Testing seven moments of three qubits

X, Y, Z are Pauli matrices. Does any state have these means?
  (a) ⟨X₂⟩ = 0.4, ⟨Z₁⟩ = 0.7, ⟨X₁Z₂⟩ = 0.1, ⟨X₂Z₃⟩ = −0.1, ⟨Y₁Y₂⟩ = 0.2, ⟨Z₁X₂⟩ = 0.5, ⟨Y₁Y₂Z₃⟩ = −0.8
  (b) ⟨X₂⟩ = 0.9, ⟨Z₁⟩ = −0.3, ⟨X₁Z₂⟩ = 0.3, ⟨X₂Z₃⟩ = 0.3, ⟨Y₁Y₂⟩ = −0.1, ⟨Z₁X₂⟩ = −0.3, ⟨Y₁Y₂Z₃⟩ = −0.3
  (c) ⟨X₂⟩ = −0.2, ⟨Z₁⟩ = −0.5, ⟨X₁Z₂⟩ = −0.7, ⟨X₂Z₃⟩ = 0.1, ⟨Y₁Y₂⟩ = −0.6, ⟨Z₁X₂⟩ = 0.9, ⟨Y₁Y₂Z₃⟩ = 0.6
  (d) ⟨X₂⟩ = −0.2, ⟨Z₁⟩ = 0.8, ⟨X₁Z₂⟩ = 0.6, ⟨X₂Z₃⟩ = 0.3, ⟨Y₁Y₂⟩ = 0.1, ⟨Z₁X₂⟩ = 0.1, ⟨Y₁Y₂Z₃⟩ = 0.2

(a) For A = x₁ + x₂·X₁Z₂ + x₃·iY₁Z₂ + x₄·Y₁Y₂ + x₅·X₂Z₃ with real x, every state has ⟨A†A⟩ = xᵀMx ≥ 0. Here Mᵢⱼ is the real part of ⟨Oᵢ†Oⱼ⟩, for the operators O in A:
  M₁₁ = 1; M₁₂ = ⟨X₁Z₂⟩; M₁₃ = 0; M₁₄ = ⟨Y₁Y₂⟩; M₁₅ = ⟨X₂Z₃⟩
  M₂₂ = 1; M₂₃ = −⟨Z₁⟩; M₂₄ = ⟨Z₁X₂⟩; M₂₅ = 0
  M₃₃ = 1; M₃₄ = −⟨X₂⟩; M₃₅ = ⟨Y₁Y₂Z₃⟩
  M₄₄ = 1; M₄₅ = 0
  M₅₅ = 1
With the given numbers, M = [[1, 0.1, 0, 0.2, −0.1], [0.1, 1, −0.7, 0.5, 0], [0, −0.7, 1, −0.4, −0.8], [0.2, 0.5, −0.4, 1, 0], [−0.1, 0, −0.8, 0, 1]]. No principal 2 × 2 minor is negative. Completing squares,
  10xᵀMx = (1/10)(−x₁ − 8x₃ + 10x₅)² + (1/10)(x₁ + 10x₂ − 7x₃ + 5x₄)² + (1/30)(3x₁ − x₃ + 15x₄)² + (19/2)x₁² − (4/3)x₃².

The squared forms are independent, so a negative coefficient makes xᵀMx negative for some x, and no state has these means. For example, A = X₁Z₂ + 2iY₁Z₂ + 2X₂Z₃ demands 9 − 4⟨Z₁⟩ + 8⟨Y₁Y₂Z₃⟩ ≥ 0, but 9 − 4·0.7 + 8·(−0.8) = −0.2.

(b) With the given numbers, M = [[1, 0.3, 0, −0.1, 0.3], [0.3, 1, 0.3, −0.3, 0], [0, 0.3, 1, −0.9, −0.3], [−0.1, −0.3, −0.9, 1, 0], [0.3, 0, −0.3, 0, 1]]. Completing squares,
  10xᵀMx = (1/10)(3x₁ − 3x₃ + 10x₅)² + (1/10)(3x₁ + 10x₂ + 3x₃ − 3x₄)² + (1/820)(82x₁ − x₄)² + (1/820)(82x₃ − 81x₄)² + (45/41)x₄².

No square has a negative coefficient, which proves nothing by itself. But the means are those of 2|↑↑↑⟩ − |↑↑↓⟩ + |↑↓↑⟩ − |↑↓↓⟩ + 2|↓↑↑⟩ − 2|↓↑↓⟩ + 2|↓↓↑⟩ − |↓↓↓⟩ (with Z = 1 on ↑), of squared norm 20.

(c) With the given numbers, M = [[1, −0.7, 0, −0.6, 0.1], [−0.7, 1, 0.5, 0.9, 0], [0, 0.5, 1, 0.2, 0.6], [−0.6, 0.9, 0.2, 1, 0], [0.1, 0, 0.6, 0, 1]]. Completing squares,
  10xᵀMx = (1/10)(x₁ + 6x₃ + 10x₅)² + (1/10)(−7x₁ + 10x₂ + 5x₃ + 9x₄)² + (1/190)(3x₁ − 25x₃ + 19x₄)² + (1/5510)(313x₁ + 58x₃)² − (372/29)x₁².

No state has these means: A = 1 + 3X₁Z₂ − 2iY₁Z₂ − 2Y₁Y₂ + X₂Z₃ demands 19 + 6⟨X₁Z₂⟩ − 4⟨Y₁Y₂⟩ + 2⟨X₂Z₃⟩ + 12⟨Z₁⟩ − 12⟨Z₁X₂⟩ − 8⟨X₂⟩ − 4⟨Y₁Y₂Z₃⟩ ≥ 0, but 19 + 6·(−0.7) − 4·(−0.6) + 2·0.1 + 12·(−0.5) − 12·0.9 − 8·(−0.2) − 4·0.6 = −0.2.

(d) With the given numbers, M = [[1, 0.6, 0, 0.1, 0.3], [0.6, 1, −0.8, 0.1, 0], [0, −0.8, 1, 0.2, 0.2], [0.1, 0.1, 0.2, 1, 0], [0.3, 0, 0.2, 0, 1]]. Completing squares,
  10xᵀMx = (1/10)(3x₁ + 2x₃ + 10x₅)² + (1/10)(6x₁ + 10x₂ − 8x₃ + x₄)² + (1/80)(21x₁ + 16x₃ + 14x₄)² + (1/11920)(−131x₁ + 298x₄)² − (1731/1192)x₁².

No state has these means: A = 2 − 4X₁Z₂ − 3iY₁Z₂ + Y₁Y₂ demands 30 − 16⟨X₁Z₂⟩ + 4⟨Y₁Y₂⟩ − 24⟨Z₁⟩ − 8⟨Z₁X₂⟩ + 6⟨X₂⟩ ≥ 0, but 30 − 16·0.6 + 4·0.1 − 24·0.8 − 8·0.1 + 6·(−0.2) = −0.4.